One proton and three neutrons in the 0g9/2 shell with pairing and a quadrupole force: bounds on the lowest I = 4, T = 1 level

One proton and three neutrons occupy one j = 9/2 orbit, a finite basis of 20 states, as in the simplest model of ⁸⁴Nb on a ⁸⁰Zr core. In MeV,
H = −5 n₀ − 0.88 n₁ − 0.65 n₂ − 0.35 n₃ − 0.02 n₄ + 0.29 n₅ + 0.48 n₆ + 0.48 n₇ + 0.18 n₈ − 0.55 n₉,
where n_J counts the pairs of angular momentum J = 0, …, 9 (isospin 1 for even J, 0 for odd). The pair energies are those of a quadrupole–quadrupole attraction, rounded, with a further 4 MeV of attraction for J = 0. Bound E, the lowest of the six levels with total spin I = 4 and isospin T = 1.

Bounds are rounded outwards (lower ones down, upper ones up), and the certificate's collected terms down. Gaps and percentages come from the printed numbers.

⟨H⟩ depends only on the mean n_J ≥ 0, so minimizing it under any conditions that every state obeys bounds E from below. There are 4·3/2 = 6 pairs, so E ≥ 6·(−5) = −30. Written as a sum over pairs, T² fixes Y = n₀ + n₂ + n₄ + n₆ + n₈ at T(T + 1)/2 + 3·4·2/8 = 4. Likewise I² fixes X = 2 n₁ + 6 n₂ + 12 n₃ + 20 n₄ + 30 n₅ + 42 n₆ + 56 n₇ + 72 n₈ + 90 n₉ at I(I + 1) + 4·2·j(j + 1) = 20 + 198 = 218. These sum rules give −18.37, at n₀ = 125/36, n₈ = 19/36 and n₉ = 2.

The square of the rank-k multipole operator (k = 2, …, 9) can't be negative. Recoupled into pairs, it is G_k = 4 + 2 Σ R_k(J) n_J ≥ 0, with R_k(J) = −10(−1)^J{9/2 9/2 J; 9/2 9/2 k} (a 6j symbol). The isovector one (k ≥ 1) is G′_k = 12 + 2 (Σ_(J even) − 3 Σ_(J odd)) R_k(J) n_J ≥ 0. The SO(5) quasi-spin Casimir gives n₀ = [(4 − v)(22 − v)/4 + t(t + 1) − 2]/10 at seniority v and reduced isospin t. State counting allows (v, t) = (2, 1) and (4, 1), with n₀ = 1 and 0, so n₀ ≤ 1.

Of these 18 inequalities the minimum violates six. Each step imposes the violated one that raises the bound most. Only the closest runners-up are named, and bounds come from the unrounded minima.
1. Imposing n₀ ≤ 1 gives E ≥ −7.80, at n₀ = 1, n₂ = 89/33, n₈ = 10/33 and n₉ = 2. In its place, G₅ (which was −3.0) would give −13.53, G₉ (which was −2.9) would give −14.04 and G₇ (which was −3.0) would give −14.24.
2. G₉ = 4 − (92378 n₀ − 75582 n₁ + 50388 n₂ − 27132 n₃ + 11628 n₄ − 3876 n₅ + 969 n₆ − 171 n₇ + 19 n₈ − n₉)/46189 is −0.942 there. Imposing G₉ ≥ 0 gives E ≥ −7.57, at n₀ = 1, n₁ ≈ 0.305, n₂ ≈ 2.29, n₈ ≈ 0.710 and n₉ ≈ 1.70. In its place, G′₁ (which was −4.3) would give −7.57.
Now all 18 hold. For a certificate, subtract the conditions with rounded multipliers, collect terms, and give all 6 pairs the lowest coefficient:
H ≥ H − 4.07 (1 − n₀) − 0.251 G₉ − 0.882 (Y − 4) − 0.00842 (X − 218)
≥ 0.289 − 1.310 n₀ − 1.308 n₁ − 1.309 n₂ − 0.599 n₃ − 1.008 n₄ + 0.016 n₅ − 0.751 n₆ + 0.007 n₇ − 1.309 n₈ − 1.308 n₉
≥ 0.289 − 6·1.310 ≥ −7.58. The unrounded certificate, which isn't printed, proves the stronger −7.57.
Leaving out one group at a time, the linear program falls to −11.16 without seniority and by just 0.003 (before rounding) without the odd-rank G_k, and can spare the G′_k or the even-rank G_k.

Trial states in this sector bound E from above. One of greatest G₂, with n_J ≈ 0.61, 0.18, 0.89, 0.63, 1.18, 0.18, 0.31, 0.02, 1.00, 1.00, gives E ≤ −4.18. The best I = 4, T = 1 vector in 68 determinants (20 ms), with n_J ≈ 0.96, 0.09, 0.33, 0.46, 1.45, 0.37, 0.29, 0.25, 0.97, 0.83, gives E ≤ −5.21. The best vector's excess of 2.37 MeV over −7.58 comes from the certificate's terms (multiplier times value in the unrounded state), led by 1.326·0.368 for n₅ (21%), 0.251·1.79 for G₉ (19%), 0.302·1.45 for n₄ (18%), 1.317·0.252 for n₇ (14%) and 0.711·0.463 for n₃ (14%).

For O of the form a†a†a† (T1) or a†a†a (T2), the three-body terms of O†O + OO† ≥ 0 cancel, which leaves 49 matrix conditions on the n_J, of size ≤ 10. Step 2 violates eleven, above all T2 at rank 9/2 and isospin 1/2. That one implies −52 n₀ + 217 n₁ − 26 n₂ + 143 n₃ + 15 n₄ + 79 n₅ + 31 n₆ + 18 n₇ + 40 n₈ − 26 n₉ ≥ 0, where step 2 has −61, and this cut alone gives −7.38. With all 49, a minimum (uncertified) has n_J ≈ 1.00, 0.43, 1.74, 0.08, 0.37, 0.00, 0.00, 0.00, 0.89, 1.49.
conditions | E ≥ | gap | time
sum rules | −18.37 | 258% | <1 ms
linear program | −7.57 | 46% | 3 ms
+ T1 | −7.57 | 46% | 40 ms
+ T2 | −7.21 | 39% | 0.1 s
Gaps to the upper bound are shares of the 5.10 MeV of binding below −0.11, the mean energy of all T = 1 states. So −7.21 ≤ E ≤ −5.21 MeV, with the lower bound from the T2 row, whose own certificate isn't printed.

For 4 nucleons and I = 4, each isospin has its own value of Y, and so its own two lower bounds and upper bound:
T | levels | linear program | + T1, T2 | E ≤
0 | 7 | −9.02 | −8.80 | −6.62
1 | 6 | −7.57 | −7.21 | −5.21
2 | 3 | −3.67 | −3.38 | −2.12
The best trial state has T = 0, but these figures don't exclude T = 1 as the lowest.